Local energies of the spin-1 XY bond-alternating chain with single-ion anisotropy

Each cell n ∈ ℤ has spins aₙ and bₙ of length 1 (ħ = 1), and

H = Σₙ [−aˣₙbˣₙ − 0.25 aʸₙbʸₙ + 2 [bˣₙaˣₙ₊₁ + (aᶻₙ)² + (bᶻₙ)²] + 0.5 bʸₙaʸₙ₊₁].

Bound the ground-state energy per cell, e, by Barta's inequality with Jastrow functions.

Bounds are rounded outwards (lower ones down, upper ones and ⟨H⟩ up). Gaps come from the printed bounds.

Turning a₁, b₁, a₃, b₃, … by π about z leaves no positive off-diagonal element. The ground state is then nonnegative, so for any ψ > 0, e is an average of the local energy Hψ/ψ per cell over configurations, and at least its minimum. For spins of length s and z component m, put ψ = φ Π √binomial(2s, s + m). A step from m to m ± 1 then contributes s ∓ m in place of a square root. A pattern lists the sites in the order a₁, b₁, a₂, … and repeats. In patterns, +, 0 and − are m = 1, 0 and −1.

For φ = 1 the local energy is 1.75 on ++, −1 on +0, 0.25 on +−, −3 on 00, −2 on +000 and −1.25 on +00−, and a search of all patterns finds nothing lower than −3.

For φ = Πₙ u^((aᶻₙ)² + (bᶻₙ)²), lowering aᶻₙ and lowering bᶻₙ multiplies φ by u^(−2aᶻₙ − 2bᶻₙ + 2); lowering aᶻₙ and raising bᶻₙ, by u^(−2aᶻₙ + 2bᶻₙ + 2); lowering bᶻₙ and lowering aᶻₙ₊₁, by u^(−2bᶻₙ − 2aᶻₙ₊₁ + 2); lowering bᶻₙ and raising aᶻₙ₊₁, by u^(−2bᶻₙ + 2aᶻₙ₊₁ + 2) (with the values before the move).

pattern | local energy | at u = 4/5
++ | 4 − 2.25u⁻² | 0.4844
+0 | −1 | −1.0000
+− | 4 − 3.75u⁻² | −1.8594
00 | −3u² | −1.9200
+00− | 1 − 1.25u⁻² − u² | −1.5931

Each piece of the local energy depends on at most two consecutive spins, so a configuration is a path through overlapping words, and the lowest is a cycle. The table shows a few, including the lowest from a search of them all, the pattern 00, so e ≥ −1.92.

For φ = Πₙ u^((aᶻₙ)² + (bᶻₙ)²) v^(aᶻₙbᶻₙ) w^(bᶻₙaᶻₙ₊₁), lowering aᶻₙ and lowering bᶻₙ multiplies φ by u^(−2aᶻₙ − 2bᶻₙ + 2) v^(−aᶻₙ − bᶻₙ + 1) w^(−bᶻₙ₋₁ − aᶻₙ₊₁); lowering aᶻₙ and raising bᶻₙ, by u^(−2aᶻₙ + 2bᶻₙ + 2) v^(aᶻₙ − bᶻₙ − 1) w^(−bᶻₙ₋₁ + aᶻₙ₊₁); lowering bᶻₙ and lowering aᶻₙ₊₁, by u^(−2bᶻₙ − 2aᶻₙ₊₁ + 2) v^(−aᶻₙ − bᶻₙ₊₁) w^(−bᶻₙ − aᶻₙ₊₁ + 1); lowering bᶻₙ and raising aᶻₙ₊₁, by u^(−2bᶻₙ + 2aᶻₙ₊₁ + 2) v^(−aᶻₙ + bᶻₙ₊₁) w^(bᶻₙ − aᶻₙ₊₁ − 1).

pattern | local energy | at u = 14/19, v = 24/25, w = 9/10
++ | 4 − 1.5u⁻²v⁻²w⁻¹ − 0.75u⁻²v⁻¹w⁻² | −1.1073
+0 | 2 − 0.75v⁻¹ − 0.375w⁻¹ − 0.625w − 1.25v | −0.9604
+− | 4 − 1.25u⁻²vw² − 2.5u⁻²v²w | −1.6095
00 | −0.625u²v⁻¹ − 1.25u²w⁻¹ − 0.75u²w − 0.375u²v | −1.6695
++−− | 4 − 2.5u⁻²v⁻²w − 0.75u⁻²v⁻¹w² | −1.6622
+−−+ | 4 − 1.25u⁻²vw⁻² − 1.5u⁻²v²w⁻¹ | −1.5577

With words of four spins, the search finds no cycle below the pattern 00, so e ≥ −1.6695.

A matrix-product state of bond dimension 16 gives e ≤ −1.372. Each row below optimizes one factor for every product of z components of its type and of even degree. Distances count places in the order above. The factors printed above were simplified, so a row of the same type can do better. A gap is the distance to −1.372 as a fraction of that bound's depth below the infinite-temperature energy of 8/3.

products | factors | e ≥ | gap | some lowest patterns | ⟨H⟩ in ψ | time
one site | 2 | −1.906 | 13% | 00, −+ | −1.296 | 0.01 s
pairs, distance ≤ 1 | 4 | −1.657 | 7.1% | +−, 00, −+ | −1.348 | 0.01 s
pairs, distance ≤ 2 | 6 | −1.637 | 6.6% | ++, +−, 00 | −1.351 | 0.02 s
pairs, distance ≤ 3 | 8 | −1.636 | 6.5% | ++, +−, 00 | −1.351 | 0.2 s
degree ≤ 4, distance ≤ 1 | 6 | −1.487 | 2.8% | ++, 00, +0−0 | −1.3668 | 0.03 s
degree ≤ 4, distance ≤ 2 | 16 | −1.454 | 2.0% | 00, −+, ++−− | −1.3680 | 0.06 s

So local energies and that state give −1.454 ≤ e ≤ −1.372. The lower bound comes from the optimized factors of the row “degree ≤ 4, distance ≤ 2”, by a separate certificate that is not printed. For comparison, locally translation-invariant density matrices on five spins give e ≥ −1.39101 (0.6 s), a gap of 0.01901, which is 4.3 times narrower than the 0.082 of local energies. Altogether, with those density matrices, −1.39101 ≤ e ≤ −1.372.